Grand potential of free fermions on the stacked Shastry–Sutherland lattice with two types of bond at T = 1/2

The infinite stacked Shastry–Sutherland lattice has sites A, B, C and D in each cell (r₁,r₂,r₃). With a bare letter meaning cell 0, the bonds of type 1 are the translates of A–A(0,0,1), A–B, A–B(1,0,0), A–C, A–C(0,−1,0), B–B(0,0,1), B–D, B–D(0,−1,0), C–C(0,0,1), C–D, C–D(1,0,0) and D–D(0,0,1); those of type 2 are the translates of A–D(1,−1,0) and B–C. Spinless fermions hop with the one-particle matrix h, whose elements are −3 on type 1 and −1 on type 2, at zero chemical potential. With Boltzmann's constant 1, bound W = −T ln 2 − Ω, where Ω is the grand potential per site.

Bounds are rounded outwards (lower ones down, upper ones up), and the gaps between them come from the printed numbers.

Over h's eigenvalues ε, Ω = ⟨ε⟩/2 − T⟨ln 2cosh(ε/2T)⟩. So W is the mean of g(x) = (1/2) ln cosh(√x) over the spectrum of x = h². As a sum of T ln(1 + x/ν²) over Matsubara frequencies ν, g has derivatives of alternating sign. The largest absolute row sum of h is 19, so x ≤ 361.

Summing the squares in a row of hᵏ gives the diagonal of h²ᵏ.
h²: 6×3² + 1² = 55; h⁴: 55² + 12×18² + 6×9² + 2×6² + 8×3² = 7543; h⁶: 2×414² + 4×411² + 8×162² + 127² + 4×84² + 20×81² + 54² + 2×36² + 28×27² + 5×18² + 4×9² = 1431865.

For k = 0, 1, …, the moments mₖ = ⟨xᵏ⟩ begin 1, 55, 7543, 1431865, 319513519, 78540993505, 20611193789845. The means of (361 − x)xᵏ begin 306, 12312, 1291158, 197389746, 36803386854, 7742104865460.

A Gauss, Radau or Lobatto rule replaces the spectrum by a few weighted nodes with the same moments up to order K, fixing none, one or both ends of x's range as nodes. The others are the roots of a polynomial that is orthogonal under the weight which vanishes at those ends. The rule integrates a Hermite interpolant of g, whose remainder has one sign, so rules with a node at 0 give lower bounds and the others upper bounds.
K = 1: Lobatto gives (306/361) g(0) + (55/361) g(361), so W ≥ 1.394.
   Gauss gives g(55), so W ≤ 3.362.
K = 2: Radau gives 0.5990 g(0) + 0.4010 g(7543/55), so W ≥ 2.209.
   Radau gives 0.9540 g(684/17) + (251/5453) g(361) ≈ 2.6950 + 0.4213, so W ≤ 3.117.
K = 3: Lobatto gives 0.5224 g(0) + 0.45837 g(104.87) + 0.01920 g(361) ≈ 0 + 2.1881 + 0.1757, so W ≥ 2.363.
   Gauss, from the roots of 251x² − 56500x + 1214207, gives 0.8252 g(24.06) + 0.1748 g(201.0) ≈ 1.738 + 1.179, so W ≤ 2.917.
K = 4: Radau, from the roots of x² − 309.8815x + 16464.93, gives 0.4230 g(0) + 0.48658 g(68.098) + 0.09043 g(241.8) ≈ 0 + 1.8390 + 0.6717, so W ≥ 2.510.
   Radau, from the roots of x² − 182.763x + 3134.07, gives 0.76452 g(19.156) + 0.22622 g(163.61) + 0.009264 g(361) ≈ 1.4082 + 1.3684 + 0.0848, so W ≤ 2.862.

Gaps are relative to the last row's midpoint, W ≈ 2.71, and some odd K are skipped.
K | W ≥ | W ≤ | gap/W
5 | 2.564 | 2.810 | 9.1%
6 | 2.610 | 2.786 | 6.5%
7 | 2.634 | 2.764 | 4.8%
8 | 2.654 | 2.752 | 3.6%
10 | 2.676 | 2.734 | 2.1%
12 | 2.688 | 2.724 | 1.3%
14 | 2.695 | 2.718 | 0.85%
These rules and 14 exact moments took 0.6 s. The high-temperature series begins with about 13.75 − 314.3 + 15910 − 1.078×10⁶ ≈ −1.062×10⁶, with growing terms. Over a range of T, K = 8 gives:
T | W ≥ | W ≤
2 | 1.9525 | 1.9551
1 | 2.402 | 2.436
1/2 | 2.654 | 2.752
1/4 | 2.781 | 2.924
1/8 | 2.845 | 3.011

Now reverse the hopping's sign on the bond C–D and its translates.
At A, h²: 6×3² + 1² = 55; h⁴: 55² + 10×18² + 6×9² + 2×6² + 8×3² = 6895; h⁶: 2×414² + 411² + 2×357² + 303² + 4×162² + 127² + 17×81² + 78² + 54² + 30² + 29×27² + 2×24² + 3×18² + 6×9² = 1124713.
At B, h²: 6×3² + 1² = 55; h⁴: 55² + 10×18² + 6×9² + 2×6² + 8×3² = 6895; h⁶: 2×414² + 411² + 2×357² + 303² + 4×162² + 127² + 17×81² + 78² + 3×30² + 29×27² + 7×18² + 6×9² = 1123741.
At C, h²: 6×3² + 1² = 55; h⁴: 55² + 10×18² + 6×9² + 2×6² + 8×3² = 6895; h⁶: 2×414² + 411² + 2×357² + 303² + 4×162² + 127² + 84² + 17×81² + 27×27² + 3×24² + 7×18² + 8×9² = 1122445.
At D, h²: 6×3² + 1² = 55; h⁴: 55² + 10×18² + 6×9² + 2×6² + 8×3² = 6895; h⁶: 2×414² + 411² + 2×357² + 303² + 4×162² + 127² + 84² + 17×81² + 2×30² + 27×27² + 24² + 4×18² + 8×9² = 1122121.
The moments become 1, 55, 6895, 1123255, 207846919, 41416796485, …, first differing at m₂. With the same K for both models, it takes K = 13 to prove that this lowers Ω, by W ≥ 2.724 against the old bound, W ≤ 2.720.